The order of the low levels of two electrons on charges 1/2, 3/2 and 1/2 (line, R = 1.5 bohr)

Two electrons move in the continuum around fixed point charges: X(1), X(2) and X(3) lie on a line in that order, with spacing R, where R = 1.5. In atomic units Ĥ = h₁ + h₂ + 1/r₁₂, with h = −∇²/2 − (1/2)/r_X(1) − (3/2)/r_X(2) − (1/2)/r_X(3). Energies omit the Coulomb energy among the centres, 2·(3/4)/1.5 + (1/4)/3 ≈ 1.083. The point group is D∞h, of whose rotations about the z axis only multiples of 45° are used to sort the states. Levels are numbered 1¹Σg⁺, 2¹Σg⁺, … in each sector. How much of their order can be proved?

Bounds are rounded outwards (lower ones down, upper ones up). Gaps come from the printed numbers.

The states of h below −0.159 are counted by the eigenvalues above 1 of its Birman–Schwinger kernel. Expanding that in 1518 Sturmians, with a bound on the rest, shows that eigenvalue number 31 is at most 0.913, so there are only 30: 6×σg + 4×σu + 4×πu + 2×πg + 2×δg + δu + φu. Gaussian orbitals |i⟩ approximate those, and 3×σu + 3×σg + 2×πu + πg + δg more allow for correlation. Bounds on their residuals prove h ≥ Σ eᵢ|i⟩⟨i| − 0.159(1 − P), where P projects on all 44. These are the main ones used below, with their radius about the centre of charge, their mean inverse distance from each kind of centre (which shows where they sit) and their e:

orbital | √⟨r²⟩ | ⟨1/r_X(1)⟩ | ⟨1/r_X(2)⟩ | e
1σg | 1.09 | 0.67 | 1.54 | −1.7801
1σu | 2.24 | 0.67 | 0.58 | −0.8330
1πu | 2.62 | 0.41 | 0.51 | −0.6563
2σg | 3.18 | 0.41 | 0.55 | −0.6241

Without repulsion a configuration has its bare energy, the sum of its e. A state with an electron outside P is only known to lie above −1.7801 − 0.159 = −1.9391, a ceiling on every bound from these orbitals. Bazley's projection restores part of the repulsion: by Cauchy–Schwarz, 1/r₁₂ is at least the operator that is (Q r₁₂ Q)⁻¹ on a set Q of configurations and 0 elsewhere, so that replacement lowers every level. Here Q holds all 1936 products, and the true Ĥ in the same space gives upper bounds (50 s). Each gap is relative to the level's distance below the one-electron ion at −1.780.

level | leading configuration (uncertified) | its bare energy | lower | upper | gap
1¹Σg⁺ | (1σg)² 91% | −1.7801 − 1.7801 = −3.5602 | −2.750 | −2.715 | 3.7%
1³Σu⁺ | 1σg 1σu 93% | −1.7801 − 0.8330 = −2.6131 | −2.180 | −2.176 | 1.0%
1¹Σu⁺ | 1σg 1σu 79% | −1.7801 − 0.8330 = −2.6131 | −2.111 | −2.100 | 3.4%
1³Σg⁺ | 1σg 2σg 87% | −1.7801 − 0.6241 = −2.4042 | −2.075 | −2.073 | 0.68%
1³Πu | 1σg 1πu 84% | −1.7801 − 0.6563 = −2.4364 | −2.056 | −2.052 | 1.5%
1¹Πu | 1σg 1πu 70% | −1.7801 − 0.6563 = −2.4364 | −2.029 | −2.023 | 2.5%
2¹Σg⁺ | 1σg 2σg 60% | −1.7801 − 0.6241 = −2.4042 | −2.029 | −2.020 | 3.8%

The same calculation puts every other level at −1.940 or above, so exactly 3·1 + 1·2 + 2·3 + 1·6 = 17 states lie lower, counting each level's spin and spatial degeneracy. The proved order is 1¹Σg⁺ < 1³Σu⁺ < 1¹Σu⁺ < 1³Σg⁺ < 1³Πu < {1¹Πu, 2¹Σg⁺}, with overlapping enclosures in braces. Repulsion puts 1³Σg⁺ below 1¹Πu, although 1σg 2σg starts 0.0322 above 1σg 1πu.

Separate Temple–Lehmann bounds with correlated Gaussians narrow 1¹Σg⁺ to [−2.719075145, −2.719074208], 1³Σu⁺ to [−2.17733168, −2.17732415], 1¹Σu⁺ to [−2.1021320, −2.1021182] and 2¹Σg⁺ to [−2.021622, −2.021554]. That sharpens the order to 1¹Σg⁺ < 1³Σu⁺ < 1¹Σu⁺ < 1³Σg⁺ < 1³Πu < 1¹Πu < 2¹Σg⁺.

Where one configuration makes up at least half of both a triplet and a singlet of the same symmetry, the best of these enclosures test Hund's rule. The means are those of the pure configuration in each spin:

configuration | levels | ⟨r₁₂⟩ | ⟨1/r₁₂⟩ | singlet − triplet | lower level
1σg 1σu | 1³Σu⁺, 1¹Σu⁺ | 2.48, 2.11 | 0.473, 0.623 | [0.07519215, 0.07521348] | triplet
1σg 2σg | 1³Σg⁺, 2¹Σg⁺ | 3.15, 3.07 | 0.371, 0.490 | [0.051378, 0.053446] | triplet
1σg 1πu | 1³Πu, 1¹Πu | 2.73, 2.49 | 0.435, 0.527 | [0.023, 0.033] | triplet